The hyperfine ground state of a manganese ion with 33 nuclei

A spin 3/2, S₁, has H = Σ A S₁·I (model values, MHz) with 1 × ⁵⁵Mn (I = 5/2, A = 40), 4 × ³⁵Cl (I = 3/2, A = 30), 6 × ³⁵Cl (I = 3/2, A = 6), 4 × ¹⁴N (I = 1, A = 3), 6 × ³⁵Cl (I = 3/2, A = 2) and 12 × ¹⁹F (I = 1/2, A = 1). Bound the lowest energy E₀.

Bounds are rounded outwards (lower ones down, upper ones up), term by term in the sums for δ. Errors come from the printed bounds.

E₀ is at least the sum of the minima of H's parts, and for spins a ≤ b a dot product lies between −a(b+1) and ab. Nucleus by nucleus, E₀ ≥ −40×(3/2)×(5/2 + 1) − 4×30×(3/2)×(3/2 + 1) − 6×6×(3/2)×(3/2 + 1) − 4×3×1×(3/2 + 1) − 6×2×(3/2)×(3/2 + 1) − 12×1×(1/2)×(3/2 + 1) = −885.

Call the groups' total spins S₂ to S₇. A star of bonds has no sign problem, so by Perron–Frobenius the ground state has each at its largest size, K = 5/2 for S₂, 4×3/2 = 6 for S₃, 6×3/2 = 9 for S₄, 4×1 = 4 for S₅, 6×3/2 = 9 for S₆ and 12×1/2 = 6 for S₇. Lieb–Mattis gives its total spin, S = |5/2 + 6 + 9 + 4 + 9 + 6 − 3/2| = 35. The collinear state gives E₀ ≤ −(3/2)×(40×5/2 + 30×6 + 6×9 + 3×4 + 2×9 + 1×6) = −555, and group by group E₀ ≥ −40×(3/2)×(5/2 + 1) − 30×(3/2)×(6 + 1) − 6×(3/2)×(9 + 1) − 3×(3/2)×(4 + 1) − 2×(3/2)×(9 + 1) − 1×(3/2)×(6 + 1) = −678.

Slice the couplings into nested layers, each with one coupling to a sum of spins S(…):
  10 S₁·S₂ ≥ −10×(3/2)×(5/2 + 1) = −52.5
  24 S₁·S(2,3) ≥ −24×(3/2)×(17/2 + 1) = −342
  3 S₁·S(2,3,4) ≥ −3×(3/2)×(35/2 + 1) = −83.25
  S₁·S(2,3,4,5) ≥ −1×(3/2)×(43/2 + 1) = −33.75
  S₁·S(2…6) ≥ −1×(3/2)×(61/2 + 1) = −47.25
  S₁·S(2…7) ≥ −1×(3/2)×(73/2 + 1) = −56.25
So E₀ ≥ −615.

Split S₁ into 3 spins 1/2, and minimize each alone. For spin 1/2 and A > 0 the ground state has every group up and the central spin down, mixed with single flip-flops. Its energy is −ΣAK/2 − δ, where the secular equation reads δ = Σ A²K/(2ΣAK + 2δ − A). Here 2ΣAK = 740 and A²K = 40²×5/2 = 4000, 30²×6 = 5400, 6²×9 = 324, 3²×4 = 36, 2²×9 = 36, 1²×6 = 6. The right side falls with δ, so upper and lower bounds alternate, starting from half the largest A:
  δ ≤ 20 gives δ ≥ 4000/740 + 5400/750 + 324/774 + 36/777 + 36/778 + 6/779 ≥ 5.4 + 7.2 + 0.41 + 0.04 + 0.04 + 0.007 = 13.097
  δ ≥ 13.097 gives δ ≤ 4000/726.194 + 5400/736.194 + 324/760.194 + 36/763.194 + 36/764.194 + 6/765.194 ≤ 5.51 + 7.34 + 0.43 + 0.05 + 0.05 + 0.008 = 13.388
  δ ≤ 13.388 gives δ ≥ 4000/726.776 + 5400/736.776 + 324/760.776 + 36/763.776 + 36/764.776 + 6/765.776 ≥ 5.503 + 7.329 + 0.425 + 0.047 + 0.047 + 0.007 = 13.358
  δ ≥ 13.358 gives δ ≤ 4000/726.716 + 5400/736.716 + 324/760.716 + 36/763.716 + 36/764.716 + 6/765.716 ≤ 5.505 + 7.33 + 0.426 + 0.048 + 0.048 + 0.008 = 13.365
So E₀ ≥ −3×(740/4 + 13.365) = −595.095.

From above, couple spins of sizes a and b to c (a ⊗ b → c), step by step. In a coupled state Sᵢ acts as gᵢS(X) (projection theorem), with g = 1 at first. Joining X to Y adds the energy G times the product S(X)·S(Y), where G = Σ A gᵢgⱼ over the bonds between them:
  Align S(2,3) to 17/2: g = 5/17 for spin 5/2 and 12/17 for spin 6.
  Align S(4,5,6,7) to 28: g = 1/7 for spin 4, 3/14 for spin 6 and 9/28 for spin 9.
  S₁ with S(2,3), 3/2 ⊗ 17/2 → 7: product (56 − 3.75 − 80.75)/2 = −14.25, G = 40×(5/17) + 30×(12/17) = 560/17, energy −7980/17; g scales by (3.75 − 14.25)/56 = −3/16 and 19/16.
  S(1,2,3) with S(4,5,6,7), 7 ⊗ 28 → 35: product (1260 − 56 − 812)/2 = 196, G = 6×(−3/16)×(9/28) + 3×(−3/16)×(1/7) + 2×(−3/16)×(9/28) + 1×(−3/16)×(3/14) = −135/224, energy −118.125.
So E₀ ≤ −7980/17 − 118.125 < −587.53, with S = 35.

Diagonalizing 84 states certifies −594.35 ≤ E₀ ≤ −594.34 MHz. Measured from the upper end, and relative to the 39.34 that it gains below the collinear state, the errors are 739% for nuclei, 213% for groups, 53% for layers, 1.9% for δ and 17% for the coupled state. At total Sᶻ = 35, ⟨Sᶻ⟩ ≈ −1.391 for S₁, 2.456 for S₂, 5.939 for S₃, 8.996 for S₄, 4.000 for S₅, 9.000 for S₆ and 6.000 for S₇.